The π population of O7 in resorcinol from energy bounds alone

Resorcinol, C₆H₆O₂, has the SMILES Oc1cccc(O)c1, whose order numbers its heavy atoms. It is held planar, with these (y, z) in Å: O1 (1.11, 2.46), C2 (0.46, 1.26), C3 (−0.94, 1.28), C4 (−1.63, 0.08), C5 (−0.96, −1.15), C6 (0.44, −1.16), O7 (1.17, −2.31), C8 (1.15, 0.05), H on O1 (2.07, 2.31), H on O7 (0.57, −3.07). The other hydrogens lie on the outer bisectors, with C–H = 1.09 Å. Ĥ is the Coulomb Hamiltonian of 10 π electrons (48 more are frozen) in 8 orbitals: π₁² π₂² π₃² π₄² π₅² of Hartree–Fock (RHF) in cc-pVDZ, and the 3 virtual π combinations closest to the STO-3G space. Its rounded integrals define a finite-basis problem, not the continuum one. Energies are in mEh, with totals counted from E(RHF) = −380.453 Eh. The Fock levels are π₁ −600 (33% on O7), π₂ −575 (45% on O1), π₃ −463 (22% on C4), π₄ −332 (44% on C8), π₅ −308, π₆ 239 (36% on C4), π₇ 248 (33% on C6) and π₈ 466. Percentages are uncertified weights of orbitals on atoms and, below, of vectors in excitations i → a of the RHF determinant (only the largest are listed).

ψ is the lowest of 1176 ¹A′ states (in Cs), and A is the π population of O7, the number of electrons in its atomic orbital. Operators are projected on these states. Atomic orbitals are the valence STO-3G functions, projected on the active orbitals and Löwdin-orthogonalized. Enclose ⟨A⟩ in ψ from the concavity of the lowest energy of Ĥ + λA, using a sharp floor under the second level and these trial states, found anew at each λ in fixed orbitals: configuration interaction truncated by excitation rank. Bounds are rounded outwards. Widths are taken from the printed bounds; other table entries, intermediate steps and diagnostics use unrounded values.

As exceptions, the worked example's bounds on ⟨A⟩, its δ and each λ* come from the printed numbers. The Ritz bound U is rounded up, and Temple's L down.

Shell by shell, RHF gives 2×0.3331 (π₁) + 2×0.3587 (π₂) + 2×0.1547 (π₃) + 2×0.0336 (π₄) + 2×0.0705 (π₅) ≈ 1.901. A's spectrum lies between A₋ = 0 and A₊ = 2. With ψ as a trial state, the lowest ¹A′ level of Ĥ + λ(A − 1.9) obeys E₀(λ) ≤ E₀(0) + λ(⟨A⟩ − 1.9). So ⟨A⟩ is enclosed by a Ritz bound U ≥ E₀(0) and Temple's L = E − σ²/(β − E) ≤ E₀(±λ), where E and σ are a trial state's mean energy and spread. β is the second level (at λ = 0, 45% π₅ → π₆) rounded down, and is proved by an untimed Cholesky factorization after lifting the lowest state. λ is in mEh.

CISDTQ (901 functions) has U = −63.228. At λ = 50, L = −63.4660 − 8.7446²/(177 + 63.4660) ≈ −63.784, so ⟨A⟩ ≥ 1.9 + (−63.784 + 63.228)/50 ≈ 1.888. At λ = −50, L = −63.8102 − 8.9885²/(178 + 63.8102) ≈ −64.145, so ⟨A⟩ ≤ 1.9 + (−63.228 + 64.145)/50 ≈ 1.919.
λ | E | σ | β | L | ⟨A⟩
−200 | −68.983 | 10.1 | 173 | −69.409 | ≤ 1.931
−100 | −65.043 | 9.31 | 177 | −65.402 | ≤ 1.922
−50 | −63.810 | 8.99 | 178 | −64.145 | ≤ 1.919
−20 | −63.373 | 8.85 | 178 | −63.698 | ≤ 1.924
0 | −63.229 | 8.78 | 178 | −63.549 | –
20 | −63.214 | 8.74 | 178 | −63.532 | ≥ 1.884
50 | −63.466 | 8.74 | 177 | −63.784 | ≥ 1.888
100 | −64.743 | 8.95 | 174 | −65.078 | ≥ 1.881
200 | −71.666 | 10.4 | 162 | −72.125 | ≥ 1.855

Summed over excited states, the uncertified curvature −E₀″(0) is χ = 2×0.0924²/404 (47% π₄ → π₇) + 2×0.104²/507 (44% π₃ → π₇) + 2×0.131²/583 (62% π₂ → π₇) + 2×0.133²/598 (62% π₁ → π₇) + … ≈ 0.000326. If the uncertainty δ = U − L(0) = 0.321 and χ stayed constant, ±λ would give a width of 2δ/λ + χλ, which is least, 0.029, at λ* = √(0.642/0.000326) ≈ 44. Of the actual 0.031, rounding aside, about 56% comes from curvature, 40% from the errors of L and the rest from the error of U.

For each trial space, trying round λ in a range set by λ*, the excitation gap and A's spread, and with the width in units of 0.00301, the distance from RHF's 1.90109 to the uncertified true 1.90410:
trial | dimension | ms each | δ | λ* | best λ tried | lower | upper | width
RHF | 1 | <0.1 | 290 | 1300 | 200, −500 | 0.2 | A₊ | 600
CISD | 136 | 1 | 22 | 370 | 200, −500 | 1.72 | A₊ | 93
CISDT | 466 | 11 | 17 | 320 | 200, −500 | 1.77 | 1.99 | 73
CISDTQ | 901 | 68 | 0.32 | 44 | ±50 | 1.888 | 1.919 | 10
CISDTQ5 | 1126 | 130 | 0.26 | 40 | ±50 | 1.890 | 1.917 | 9.0

Of the uncertified shift, 0.0030, changes of occupation (chiefly π₄ −0.068, π₅ −0.067, π₆ +0.074, π₇ +0.071 and π₈ +0.030) supply −0.0129. The other 0.0159 is off-diagonal, A_pq times the density matrix, with its largest terms from π₁–π₃ (2×0.227×0.0121 ≈ 0.0055), π₂–π₅ (2×0.159×0.0155 ≈ 0.0049) and π₅–π₇ (2×0.0489×0.0364 ≈ 0.0036).

Varying O1–C2 (moving its two sides rigidly), with new orbitals, CISDTQ5 gives:
O1–C2 | RHF value | β − U | δ | λ | lower | upper
1.20 Å | 1.8995 | 245 | 0.21 | ±50 | 1.890 | 1.915
1.36 Å | 1.9011 | 241 | 0.26 | ±50 | 1.890 | 1.917
1.50 Å | 1.9019 | 239 | 0.28 | ±50 | 1.890 | 1.918
1.60 Å | 1.9024 | 239 | 0.30 | ±50 | 1.890 | 1.919